Bounds on the spin states of a dimer of e_g ions with three electrons

The cluster has four orbitals and three electrons, with model parameters in eV:
- ions A and B: orbitals z² and x²−y² at ε = 0, with x²−y² raised by 0.5; U = 5, J = 0.8
Each atom has Σ εᵢnᵢ + U Σ nᵢ↑nᵢ↓, plus Kanamori's (U − 5J/2)nᵢnⱼ − 2J Sᵢ·Sⱼ + J(c†ᵢ↑c†ᵢ↓cⱼ↓cⱼ↑ + h.c.) for each pair of its orbitals. The hopping −t Σσ (c†ᵢσ cⱼσ + h.c.) has t = 0.6 for A(z²)–B(z²); t = 0.15 for A(x²−y²)–B(x²−y²).

E(S) is this finite model's lowest energy with total spin S, measured from 3.1 eV, the rounded minimum without hopping. Which spin is lowest, and how much of the Hilbert space does a proof need?

Bounds are rounded outwards (lower ones down, upper ones up, after a tiny safety margin that can shift even round values). Differences and percentages come from the printed numbers.

Write n(s) for an atom with n electrons and spin s. The atomic multiplets used below are
- A and B: 0(0) at 0; 1(1/2) at 0 and 0.5; 2(1) at 3.1; 2(0) at 4.557, 4.7 and 6.443; 3(1/2) at 11.5

Sort the states of spin S into classes by the multiplet on each atom, merging classes that differ by a symmetry of the bond pattern. If a state's parts have lengths xₖ, then ⟨H⟩ ≥ Σ fₖxₖ² − 2Σ τₖₗxₖxₗ, where fₖ is class k's atomic energy and τₖₗ, for l < k, is the norm of the hopping between two classes. So this comparison matrix's lowest eigenvalue bounds E(S) from below. H also conserves the parity of the electron count in each of {A(z²), B(z²)} and {A(x²−y²), B(x²−y²)}, so each parity sector can have its own matrix, and E(S) is at least the least of their bounds. Numerically a lowest state lies in (even, odd) for S = 1/2 and 3/2. There the matrix has five classes for S = 1/2 and one class for S = 3/2. Hopping within a class lowers f by the amount shown.

class | A B | f | τ to earlier rows, S = 1/2 | τ to earlier rows, S = 3/2 | x² at the bound, S = 1/2 | true weight
1 | 2(1) 1(1/2) | 0 | 0.0750 within | 0.150 within | 0.876 | 0.885
2 | 2(0) 1(1/2) | 1.6 | 0.130 to 1, 0.0750 within | no such state | 0.022 | 0.019
3 | 2(0) 1(1/2) | 1.957 | 0.643 to 1, 0.371 to 2, 0.0352 within | no such state | 0.085 | 0.080
4 | 2(0) 1(1/2) | 3.843 | 0.356 to 1, 0.206 to 2, 0.0636 to 3, 0.115 within | no such state | 0.009 | 0.008
5 | 3(1/2) 0(0) | 8.4 | 0.735 to 1, 0.424 to 2, 0.131 to 3, 0.0727 to 4 | no such state | 0.008 | 0.008

With their entries unrounded, the matrices' lowest eigenvalues are at least −0.4020 and −0.1501. Next, keep all states below a cut in f. Alone they give an upper bound. Keeping their coupling to the rest, whose own block is replaced by floors from its comparison matrix, gives a lower bound. For S = 1/2 the cuts keep 4, 12 and 16 of 20 states. The last row is a verified diagonalization, and the others took 0.06 s in all.

method | E(1/2) | E(3/2)
classes by charge alone | ≥ −0.404 | ≥ −0.151
classes by multiplet | ≥ −0.402 | ≥ −0.151
classes by multiplet and parity | ≥ −0.402 | ≥ −0.151
cut at 1 eV | [−0.402, −0.074] | [−0.151, −0.149]
cut at 3 eV | [−0.394, −0.285] | [−0.151, −0.149]
cut at 6 eV | [−0.392, −0.319] | [−0.151, −0.149]
all states | [−0.3912, −0.3911] | [−0.1501, −0.1499]

For S = 1/2 the multiplet bound in the sector shown misses the last row's upper end by 0.0109 eV, or 2.8% of |E(1/2)|, which measures the gain from hopping. Making the true state's couplings between classes all negative changes nothing, so the slack comes from its parts not attaining the norms and floors. The ground state is a doublet, and the quartet is 241.0 to 241.3 meV higher. Given its upper bound, the rows down to classes by charge alone already exclude the other spin shown.

With every hopping scaled, the bound by multiplet and parity and a numerical eigenvector give these brackets.

factor | E(1/2) | E(3/2) | width/|E(1/2)|
0.25 | [−0.03918, −0.03899] | [−0.03751, −0.03749] | 0.49%
0.5 | [−0.1203, −0.1187] | [−0.07501, −0.07499] | 1.3%
1.5 | [−0.810, −0.780] | [−0.40001, −0.39999] | 3.8%
2 | [−1.301, −1.246] | [−0.70001, −0.69999] | 4.4%